A sum of squares for a cluster–Ising model on an open chain of four sites

Each site has a spin ½ with Pauli matrices X, Y, Z, and a string is a product of these. Enclose the lowest eigenvalue E₀ of
  (a) H = −2X₁Z₂ − 2Z₁X₂Z₃ − 2Z₂X₃Z₄ − 2Z₃X₄ + 3X₁X₂ + 3X₂X₃ + 3X₃X₄
  (b) H = −2X₁Z₂ − 4Z₁X₂Z₃ − 4Z₂X₃Z₄ − 2Z₃X₄ − Z₁Z₂ − Z₂Z₃ − Z₃Z₄
  (c) H = −X₁Z₂ − Z₁X₂Z₃ − Z₂X₃Z₄ − Z₃X₄ + X₁X₂ + X₂X₃ + X₃X₄

Bounds are rounded outwards (lower ones down, upper ones up). Unless stated otherwise, percentages come from the rounded numbers as printed.

(a) Giving each term its own lowest eigenvalue, E₀ ≥ −17. The aim is to write the energy as a constant plus squares A†A, whose means cannot be negative. H is unchanged by the site permutation (1 4)(2 3). Average the ground state over the group that this generates, and write ≃ between operators that then have equal means. Then H ≃ −4X₁Z₂ − 4Z₁X₂Z₃ + 6X₁X₂ + 3X₂X₃. In A†A, two strings with real coefficients leave a cross term only if they commute, and a relative factor i reverses that. Take
  A₁ = 8 + 5X₃X₄ − 4X₂X₄ − 2Y₁Y₂Z₃ − 2X₁X₃Z₄
    A₁² = 113 + 80X₃X₄ − 64X₂X₄ − 32Y₁Y₂Z₃ − 32X₁X₃Z₄ − 40X₂X₃ + 8Z₁Y₂Y₃Z₄ ≃ 113 + 80X₁X₂ − 64X₁X₃ − 32Y₁Y₂Z₃ − 32Z₁X₂X₄ − 40X₂X₃ + 8Z₁Y₂Y₃Z₄
  A₂ = 2X₂ + 5X₃ + 2X₄ + 2iY₃X₄ + iZ₁X₂Y₃ − Z₂Z₄
    A₂†A₂ = 39 + 20X₂X₃ + 8X₂X₄ + 20X₃X₄ − 20Z₃X₄ − 10Z₁X₂Z₃ − 10Z₂X₃Z₄ + 4Z₁X₂X₄ + 4Z₂Y₃Y₄ + 2Z₁Y₂Y₃Z₄ ≃ 39 + 20X₂X₃ + 8X₁X₃ + 20X₁X₂ − 20X₁Z₂ − 20Z₁X₂Z₃ + 4Z₁X₂X₄ + 4Y₁Y₂Z₃ + 2Z₁Y₂Y₃Z₄
Let W = A₁² + 8A₂†A₂, and compare it with the energy term by term:
operator | coefficient in W | in 40H
X₁Z₂ | 8·(−20) = −160 | −160
Z₁X₂Z₃ | 8·(−20) = −160 | −160
X₁X₂ | 80 + 8·20 = 240 | 240
X₂X₃ | −40 + 8·20 = 120 | 120
X₁X₃ | −64 + 8·8 = 0 | 0
Y₁Y₂Z₃ | −32 + 8·4 = 0 | 0
Z₁X₂X₄ | −32 + 8·4 = 0 | 0
Z₁Y₂Y₃Z₄ | 8 + 8·2 = 24 | 0
1 | 113 + 8·39 = 425 | 0
So 40H ≃ W − 425 − 24Z₁Y₂Y₃Z₄. As ⟨W⟩ ≥ 0 and no string's mean exceeds 1 in size, E₀ ≥ (−425 − 24)/40 = −11.225.

For an upper bound, take these blocks side by side (unnormalized, with Z = 1 on ↑):
  5|↑⟩ + 4|↓⟩ on site 1, with ⟨X₁⟩ = 40/41, ⟨Z₁⟩ = 9/41
  5|↑↑↑⟩ − 2|↑↑↓⟩ + 6|↑↓↑⟩ − 6|↑↓↓⟩ − 2|↓↑↑⟩ + 3|↓↑↓⟩ − 4|↓↓↑⟩ + 4|↓↓↓⟩ on sites 2, 3 and 4, with ⟨X₂⟩ = −64/73, ⟨Z₂⟩ = 28/73, ⟨X₂X₃⟩ = −58/73, ⟨X₂Z₃⟩ = 32/73, ⟨X₃X₄⟩ = −62/73, ⟨Z₃X₄⟩ = 36/73, ⟨Z₂X₃Z₄⟩ = 22/73
A term's mean is the product of its parts' means in the blocks. This gives ⟨H⟩ = −2·(40/41)·(28/73) − 2·(9/41)·(32/73) − 2·(22/73) − 2·(36/73) + 3·(40/41)·(−64/73) + 3·(−58/73) + 3·(−62/73) = −732/73 ≤ −10.0273.

Hence −11.225 ≤ E₀ ≤ −10.0273, a gap of 12% of the trial energy's depth below the spectrum's mean (at 0). Numerically (uncertified) E₀ ≈ −10.8747, so the upper bound has 71% of the slack. Of the unrounded lower bound's slack in the ground state, in shares rounded to add up, the squares in turn hold 50%, 50%, and the leftover terms 0%.

(b) Term by term, E₀ ≥ −15. Average as before. Then H ≃ −4X₁Z₂ − 8Z₁X₂Z₃ − 2Z₁Z₂ − Z₂Z₃. Take
  A₁ = 6X₁Z₂ − 6Z₁X₂Z₃ − X₁Z₃ + Z₁Z₃
    A₁² = 74 − 72Y₁Y₂Z₃ − 12Z₂Z₃ − 12X₂
  A₂ = Z₂ − 8Z₃ + 10iZ₂Y₃Z₄ + 2iZ₂X₃Y₄ + 2Z₂X₃
    A₂†A₂ = 173 − 16Z₂Z₃ + 4X₃ − 160Z₂X₃Z₄ + 32Z₂Y₃Y₄ − 40Z₃X₄ − 40Z₃Z₄ ≃ 173 − 16Z₂Z₃ + 4X₂ − 160Z₁X₂Z₃ + 32Y₁Y₂Z₃ − 40X₁Z₂ − 40Z₁Z₂
Let W = A₁² + 3A₂†A₂:
operator | in W | in 60H
X₁Z₂ | 3·(−40) = −120 | −240
Z₁X₂Z₃ | 3·(−160) = −480 | −480
Z₁Z₂ | 3·(−40) = −120 | −120
Z₂Z₃ | −12 + 3·(−16) = −60 | −60
Y₁Y₂Z₃ | −72 + 3·32 = 24 | 0
X₂ | −12 + 3·4 = 0 | 0
1 | 74 + 3·173 = 593 | 0
So 60H ≃ W − 593 − 120X₁Z₂ − 24Y₁Y₂Z₃. Thus E₀ ≥ (−593 − 120 − 24)/60 = −737/60 ≥ −12.2834.

For an upper bound, take the state with X₁Z₂ = Z₁X₂Z₃ = Z₃X₄ = Z₂X₃Z₄ = 1. Only products of the fixed strings have nonzero means, so ⟨Z₁Z₂⟩ = ⟨Z₂Z₃⟩ = ⟨Z₃Z₄⟩ = 0. This gives ⟨H⟩ = −2 − 4 − 4 − 2 = −12.

Hence −12.2834 ≤ E₀ ≤ −12, a gap of 2.4% of the trial energy's depth below the spectrum's mean (at 0). Numerically E₀ ≈ −12.2298, so the upper bound has 81% of the slack. The squares hold 28%, 13%, and the leftover terms 59%.

(c) Term by term, E₀ ≥ −7. Average as before. Then H ≃ −2X₁Z₂ − 2Z₁X₂Z₃ + 2X₁X₂ + X₂X₃. Take
  A₁ = 8 + 2Z₁ − 2iZ₂Y₄ + 2X₁X₃ − 7X₂X₄ − 8X₁X₃Z₄
    A₁†A₁ = 189 + 32Z₁ + 32X₁X₃ − 112X₂X₄ − 128X₁X₃Z₄ − 28Z₁X₂X₄ + 32X₁Z₂X₃X₄ − 28X₁X₂X₃X₄ − 32Z₄ ≃ 189 − 80X₁X₃ − 156Z₁X₂X₄ + 32X₁Z₂X₃X₄ − 28X₁X₂X₃X₄
  A₂ = 2 + 9X₂X₃ + 4iZ₁Y₃ + 4iX₂Y₃X₄ + X₁X₃ + 3X₂X₄
    A₂†A₂ = 127 + 36X₂X₃ + 4X₁X₃ + 12X₂X₄ − 72Z₁X₂Z₃ − 72Z₃X₄ + 18X₁X₂ + 54X₃X₄ + 32Z₁X₂X₄ − 8X₁X₂Z₃X₄ + 6X₁X₂X₃X₄ ≃ 127 + 36X₂X₃ + 16X₁X₃ − 72Z₁X₂Z₃ − 72X₁Z₂ + 72X₁X₂ + 32Z₁X₂X₄ − 8X₁Z₂X₃X₄ + 6X₁X₂X₃X₄
Let W = A₁†A₁ + 5A₂†A₂:
operator | in W | in 180H
X₁Z₂ | 5·(−72) = −360 | −360
Z₁X₂Z₃ | 5·(−72) = −360 | −360
X₁X₂ | 5·72 = 360 | 360
X₂X₃ | 5·36 = 180 | 180
X₁X₃ | −80 + 5·16 = 0 | 0
Z₁X₂X₄ | −156 + 5·32 = 4 | 0
X₁Z₂X₃X₄ | 32 + 5·(−8) = −8 | 0
X₁X₂X₃X₄ | −28 + 5·6 = 2 | 0
1 | 189 + 5·127 = 824 | 0
So 180H ≃ W − 824 − 4Z₁X₂X₄ + 8X₁Z₂X₃X₄ − 2X₁X₂X₃X₄. Thus E₀ ≥ (−824 − 4 − 8 − 2)/180 = −419/90 ≥ −4.6556.

For an upper bound, start from the state with X₁Z₂ = Z₁X₂Z₃ = Z₃X₄ = Z₂X₃Z₄ = 1. With c = cos θ and s = sin θ, U = exp(iθG/2) has U†PU = cP + i·sPG if P anticommutes with G. Apply U in turn for
  G = Y₃, c₁ = 24/25, s₁ = 7/25
  G = Y₂, c₂ = 24/25, s₂ = 7/25
  G = X₁Y₂X₃, c₃ = 40/41, s₃ = 9/41
Only products of the fixed strings have nonzero means in the starting state, so ⟨X₁Z₂⟩ = c₂c₃ = 192/205, ⟨Z₁X₂Z₃⟩ = ⟨Z₂X₃Z₄⟩ = c₁c₂c₃ = 4608/5125, ⟨Z₃X₄⟩ = c₁c₃ = 192/205, ⟨X₁X₂⟩ = −s₂c₃ = −56/205, ⟨X₂X₃⟩ = −c₂s₃ = −216/1025, ⟨X₃X₄⟩ = −s₁ = −7/25. This gives ⟨H⟩ = −192/205 − 4608/5125 − 4608/5125 − 192/205 − 56/205 − 216/1025 − 7/25 ≤ −4.4353.

Hence −4.6556 ≤ E₀ ≤ −4.4353, a gap of 5.0% of the trial energy's depth below the spectrum's mean (at 0). Numerically E₀ ≈ −4.5523, so the upper bound has 53% of the slack. The squares hold 30%, 28%, and the leftover terms 42%.